Landau levels with both Rashba and Dresselhaus coupling

An electron in the continuum plane has H = ½π² + 0.4(σ_xπ_y − σ_yπ_x) + 0.8(σ_xπ_x − σ_yπ_y), with π = p + 0.25(−y, x) for a field B = 0.5, Pauli matrices σ and ħ = m = e = 1. With n the Landau index, the parity (−1)ⁿσ_z is conserved. Enclose E, the second Landau level of parity −1.

Bounds, including intermediate ones, are rounded outwards (lower ones down, upper ones up). Relative gaps and percentages come from the printed numbers.

The state (n, σ_z) has energy ½(n + ½). The Rashba term joins (n, ↑) to (n + 1, ↓), with the squared element 2·0.5·0.4²(n + 1) = 0.16(n + 1). The Dresselhaus term joins (n, ↓) to (n + 1, ↑), with 0.64(n + 1). The sector is a chain with energies aᵢ and bonds bᵢ from i to i + 1:
i | n, spin | aᵢ | bᵢ²
0 | 0, ↓ | 0.25 | 0.64
1 | 1, ↑ | 0.75 | 0.32
2 | 2, ↓ | 1.25 | 1.92
3 | 3, ↑ | 1.75 | 0.64
4 | 4, ↓ | 2.25 | 3.2
5 | 5, ↑ | 2.75 | 0.96
6 | 6, ↓ | 3.25 | 4.48
7 | 7, ↑ | 3.75 | 1.28
8 | 8, ↓ | 4.25 | 5.76
9 | 9, ↑ | 4.75 | 1.6
10 | 10, ↓ | 5.25 | 7.04
11 | 11, ↑ | 5.75 | 1.92
12 | 12, ↓ | 6.25 | 8.32
13 | 13, ↑ | 6.75 | 2.24

Cutting the chain gives upper bounds. For lower bounds, Cauchy–Schwarz trades each bond b of the tail for shifts −w and −b²/w of its two sites. If the tail then stays above ε, there are at most as many levels below ε as negative pivots dᵢ = aᵢ − ε − bᵢ²/dᵢ₊₁.

Keep 6 sites, with w alternating between 0.5 and 1.4 from b₅ on. Site 6 becomes 3.25 − 1.4 − 0.96/0.5 ≥ −0.070, and site 7 becomes 3.75 − 0.5 − 4.48/1.4 ≥ 0.050. Every two sites these rise by 0.36 and 0.086. At ε = −0.087:
  d₅ = 2.837 − 0.5 ≈ 2.337
  d₄ = 2.337 − 3.2/2.337 ≈ 0.967723
  d₃ = 1.837 − 0.64/0.967723 ≈ 1.175654
  d₂ = 1.337 − 1.92/1.175654 ≈ −0.29613
  d₁ = 0.837 + 0.32/0.29613 ≈ 1.9176
  d₀ = 0.337 − 0.64/1.9176 ≈ 0.0032
With one negative pivot, E ≥ −0.087. The plain cut at ε = −0.049 has
  d₅ = 2.799
  d₄ = 2.299 − 3.2/2.799 ≈ 1.15573
  d₃ = 1.799 − 0.64/1.15573 ≈ 1.24524
  d₂ = 1.299 − 1.92/1.24524 ≈ −0.24287
  d₁ = 0.799 + 0.32/0.24287 ≈ 2.1166
  d₀ = 0.299 − 0.64/2.1166 ≈ −0.0034
With two negative pivots, E ≤ −0.049.

Keep 12 sites, with w alternating between 0.39 and 1.3 from b₁₁ on. Site 12 becomes 6.25 − 1.3 − 1.92/0.39 ≥ 0.0269230, and site 13 becomes 6.75 − 0.39 − 8.32/1.3 ≥ −0.0400000. Every two sites these rise by 0.18 and 0.015. At ε = −0.0837305:
  d₁₁ = 5.8337305 − 0.39 ≈ 5.4437305
  d₁₀ = 5.3337305 − 7.04/5.4437305 ≈ 4.040499691
  d₉ = 4.8337305 − 1.6/4.040499691 ≈ 4.4377398745
  d₈ = 4.3337305 − 5.76/4.4377398745 ≈ 3.0357724937
  d₇ = 3.8337305 − 1.28/3.0357724937 ≈ 3.41209152585
  d₆ = 3.3337305 − 4.48/3.41209152585 ≈ 2.02075282456
  d₅ = 2.8337305 − 0.96/2.02075282456 ≈ 2.35866002709
  d₄ = 2.3337305 − 3.2/2.35866002709 ≈ 0.97702798109
  d₃ = 1.8337305 − 0.64/0.97702798109 ≈ 1.1786827302
  d₂ = 1.3337305 − 1.92/1.1786827302 ≈ −0.295206576
  d₁ = 0.8337305 + 0.32/0.295206576 ≈ 1.91771719
  d₀ = 0.3337305 − 0.64/1.91771719 ≈ 0.00000037
With one negative pivot, E ≥ −0.0837305. The plain cut at ε = −0.0837276 has
  d₁₁ = 5.8337276
  d₁₀ = 5.3337276 − 7.04/5.8337276 ≈ 4.12695202
  d₉ = 4.8337276 − 1.6/4.12695202 ≈ 4.44603228
  d₈ = 4.3337276 − 5.76/4.44603228 ≈ 3.03819045
  d₇ = 3.8337276 − 1.28/3.03819045 ≈ 3.41242419
  d₆ = 3.3337276 − 4.48/3.41242419 ≈ 2.02087792
  d₅ = 2.8337276 − 0.96/2.02087792 ≈ 2.358686535
  d₄ = 2.3337276 − 3.2/2.358686535 ≈ 0.9770403283
  d₃ = 1.8337276 − 0.64/0.9770403283 ≈ 1.1786881083
  d₂ = 1.3337276 − 1.92/1.1786881083 ≈ −0.295202043
  d₁ = 0.8337276 + 0.32/0.295202043 ≈ 1.91773094
  d₀ = 0.3337276 − 0.64/1.91773094 ≈ −0.00000013
With two negative pivots, E ≤ −0.0837276.

In exact arithmetic, with gaps relative to the cyclotron energy 0.5:
sites | first w | lower | upper | relative gap | seconds
2 | 0.75 | −0.5 | 1.4 | 3.8 | 0.03
3 | 1.6 | −0.3 | 0.9 | 2.4 | 0.03
4 | 0.82 | −0.14 | 0.14 | 0.56 | 0.04
5 | 1.4 | −0.10 | 0.04 | 0.28 | 0.03
6 | 0.5 | −0.087 | −0.049 | 0.076 | 0.03
8 | 0.44 | −0.0839 | −0.0808 | 0.0062 | 0.03
10 | 0.4 | −0.08374 | −0.08361 | 2.6e-4 | 0.04
12 | 0.39 | −0.0837305 | −0.0837276 | 5.8e-6 | 0.04
15 | 1.3 | −0.0837303262 | −0.0837303185 | 1.5e-8 | 0.03

The eigenstate's weights on sites 0 to 11 are about 0.2670, 0.0465, 0.1706, 0.2358, 0.1581, 0.0909, 0.0214, 0.0082, 0.0011, 3.3e-4, 3.3e-5 and 7.7e-6 (uncertified). They give ⟨σ_z⟩ ≈ −0.236. Second-order perturbation theory from site 1 gives 0.75 + 0.64/0.5 − 0.32/0.5 ≈ 1.390, which is above the best upper bound by 295% of 0.5.

The first three levels of each parity:
parity | level | lower | upper
+1 | 1 | −0.46702 | −0.46701
+1 | 2 | 0.06008 | 0.06009
+1 | 3 | 0.41268 | 0.41269
−1 | 1 | −0.51564 | −0.51563
−1 | 2 | −0.08374 | −0.08373
−1 | 3 | 0.46341 | 0.46342
The ground level has parity −1, and the first gap lies between 0.04861 and 0.04863.